Which solvable potential comes closest to the logarithmic potential for bottomonium?

In the continuum in three dimensions, H = −0.2∇² + V(r), in GeV and GeV⁻¹, for two quarks of mass 5, with V(r) = 0.75 ln r. With n radial nodes, bound the levels (n = 0, ℓ = 3), (n = 1, ℓ = 2), (n = 3, ℓ = 0) and (n = 2, ℓ = 3) by pointwise comparison with solvable potentials. Errors, in brackets, are relative to the kinetic energy.

Bounds are rounded outwards (lower ones down, upper ones up). Errors and the gap come from the printed numbers.

Let U be V plus the centrifugal term. If U − W ≥ c everywhere, min–max puts each level above c plus W's level, and U − W ≤ c puts it below. Each c is proved in interval arithmetic, for rounded parameters. Only some of the forms tried are listed. On each side the last is the best, leaving aside any that barely improves on a simpler one. Errors are measured from the middle of the node count's interval.

For n = 0, ℓ = 3, U = 0.75 ln r + 2.4/r², and a validated node count gives 1.21744 < E < 1.21745, with a kinetic energy near 0.375.
- The Coulomb form, W = 0.2[s(s − 1)/r² − b/r], has the level 0.2[−b²/(2n + 2s)²]. With s = 4 and b = 11: W = 2.4/r² − 2.2/r and U − W ≥ 1.5571, tightest at r ≈ 2.9. Adding 0.2[−(11/8)²] ≈ −0.37813 gives E ≥ 1.178 (11%).
- The Pöschl–Teller form, W = 0.2[α²s(s − 1)/sinh²(αr) − α²b(b + 1) sech²(αr)], has the level 0.2[−α²(b − s − 2n)²] if b > s + 2n. With α = 0.25, s = 3.37 and b = 8.45: W = 0.09983625/sinh²(0.25r) − 0.99815625 sech²(0.25r) and U − W ≥ 1.5366, tightest at r ≈ 2.2 and 4.0. Adding 0.2[−(0.25·5.08)²] ≈ −0.32258 gives E ≥ 1.2140 (0.92%).
- From below, the search found no gain from moving s away from 4 in the Coulomb form.
- The oscillator form, W = 0.2[s(s − 1)/r² + b²r²], has the level 0.2[b(4n + 2s + 1)]. With s = 4 and b = 0.416: W = 2.4/r² + 0.0346112r² and U − W ≤ 0.5186, tightest at r ≈ 3.3. Adding 0.2[0.416·9] ≈ 0.7488 gives E ≤ 1.268 (13%).
- The trigonometric Rosen–Morse form, W = 0.2[s(s − 1)α²/sin²(αr) − bα cot(αr)], has the level 0.2[−b²/(2n + 2s)² + α²(n + s)²] inside a wall at π/α. With α = 0.23, s = 4.9 and b = 13.4: W = 0.2021838/sin²(0.23r) − 0.6164 cot(0.23r) and U − W ≤ 1.33969, tightest at r ≈ 4.1. Adding 0.2[1.127² − (13.4/9.8)²] ≈ −0.11990 gives E ≤ 1.2198 (0.63%).
- From above, the search found no gain from moving s away from 4 in the oscillator form.
The gap is 1.5%. This is how far the two best curves lie from U:
r | 1.6 | 2.3 | 3.1 | 4.1 | 5.3
probability inside r | 2% | 16% | 49% | 84% | 98%
Pöschl–Teller, below | 0.01573 | 0.00026 | 0.00176 | 0.00012 | 0.01304
trigonometric Rosen–Morse, above | 0.01322 | 0.00072 | 0.00115 | 4×10⁻⁶ | 0.00664

For n = 1, ℓ = 2, U = 0.75 ln r + 1.2/r², and a validated node count gives 1.29491 < E < 1.29492, with a kinetic energy near 0.375.
- Coulomb, with s = 3 and b = 10.9: W = 1.2/r² − 2.18/r and U − W ≥ 1.5502, tightest at r ≈ 2.9. Adding 0.2[−(10.9/8)²] ≈ −0.3713 gives E ≥ 1.178 (31%).
- Pöschl–Teller, with α = 0.27, s = 2.48 and b = 8.39: W = 0.053514432/sinh²(0.27r) − 1.148643018 sech²(0.27r) and U − W ≥ 1.5063, tightest at r ≈ 1.4 and 4.5. Adding 0.2[−(0.27·3.91)²] ≈ −0.2229 gives E ≥ 1.283 (3.2%).
- Oscillator, with s = 3 and b = 0.344: W = 1.2/r² + 0.0236672r² and U − W ≤ 0.6611, tightest at r ≈ 4.0. Adding 0.2[0.344·11] ≈ 0.7568 gives E ≤ 1.418 (33%).
- Trigonometric Rosen–Morse, with α = 0.26, s = 3.77 and b = 11.1: W = 0.141188008/sin²(0.26r) − 0.5772 cot(0.26r) and U − W ≤ 1.26574, tightest at r ≈ 1.4 and 4.5. Adding 0.2[1.2402² − (11.1/9.54)²] ≈ 0.036863 gives E ≤ 1.3027 (2.1%).

For n = 3, ℓ = 0, U = 0.75 ln r, and a validated node count gives 1.4511 < E < 1.4512, with a kinetic energy near 0.375.
- Pöschl–Teller, with α = 0.34, s = 0.73 and b = 8.69: W = −0.004556952/sinh²(0.34r) − 1.946845032 sech²(0.34r) and U − W ≥ 1.4508, tightest at r ≈ 0.34 and 5.1. Adding 0.2[−(0.34·1.96)²] ≈ −0.08882 gives E ≥ 1.361 (24%).
- Oscillator, with s = 1 and b = 0.251: W = 0.0126002r² and U − W ≤ 0.8975, tightest at r ≈ 5.5. Adding 0.2[0.251·15] ≈ 0.7530 gives E ≤ 1.651 (53%).
- Trigonometric Rosen–Morse, with α = 0.27, s = 2.04 and b = 8.62: W = 0.030932928/sin²(0.27r) − 0.46548 cot(0.27r) and U − W ≤ 1.29, tightest at r ≈ 0.69 and 5.9. Adding 0.2[1.3608² − (8.62/10.08)²] ≈ 0.2241 gives E ≤ 1.515 (17%).

For n = 2, ℓ = 3, U = 0.75 ln r + 2.4/r², and a validated node count gives 1.61217 < E < 1.61218, with a kinetic energy near 0.375.
- Coulomb, with s = 4 and b = 16.4: W = 2.4/r² − 3.28/r and U − W ≥ 1.8566, tightest at r ≈ 4.4. Adding 0.2[−(16.4/12)²] ≈ −0.3736 gives E ≥ 1.483 (34%).
- Pöschl–Teller, with α = 0.18, s = 3.22 and b = 13: W = 0.046321632/sinh²(0.18r) − 1.17936 sech²(0.18r) and U − W ≥ 1.8158, tightest at r ≈ 2.0 and 6.9. Adding 0.2[−(0.18·5.78)²] ≈ −0.2165 gives E ≥ 1.599 (3.5%).
- Oscillator, with s = 4 and b = 0.224: W = 2.4/r² + 0.0100352r² and U − W ≤ 0.9829, tightest at r ≈ 6.1. Adding 0.2[0.224·17] ≈ 0.7616 gives E ≤ 1.745 (35%).
- Trigonometric Rosen–Morse, with α = 0.17, s = 5.24 and b = 16.9: W = 0.128417728/sin²(0.17r) − 0.5746 cot(0.17r) and U − W ≤ 1.58975, tightest at r ≈ 2.1 and 7.0. Adding 0.2[1.2308² − (16.9/14.48)²] ≈ 0.03054 gives E ≤ 1.6203 (2.2%).

By these comparisons, the step from (n = 0, ℓ = 3) up to (n = 1, ℓ = 2) is between 0.063 and 0.089, which proves their order.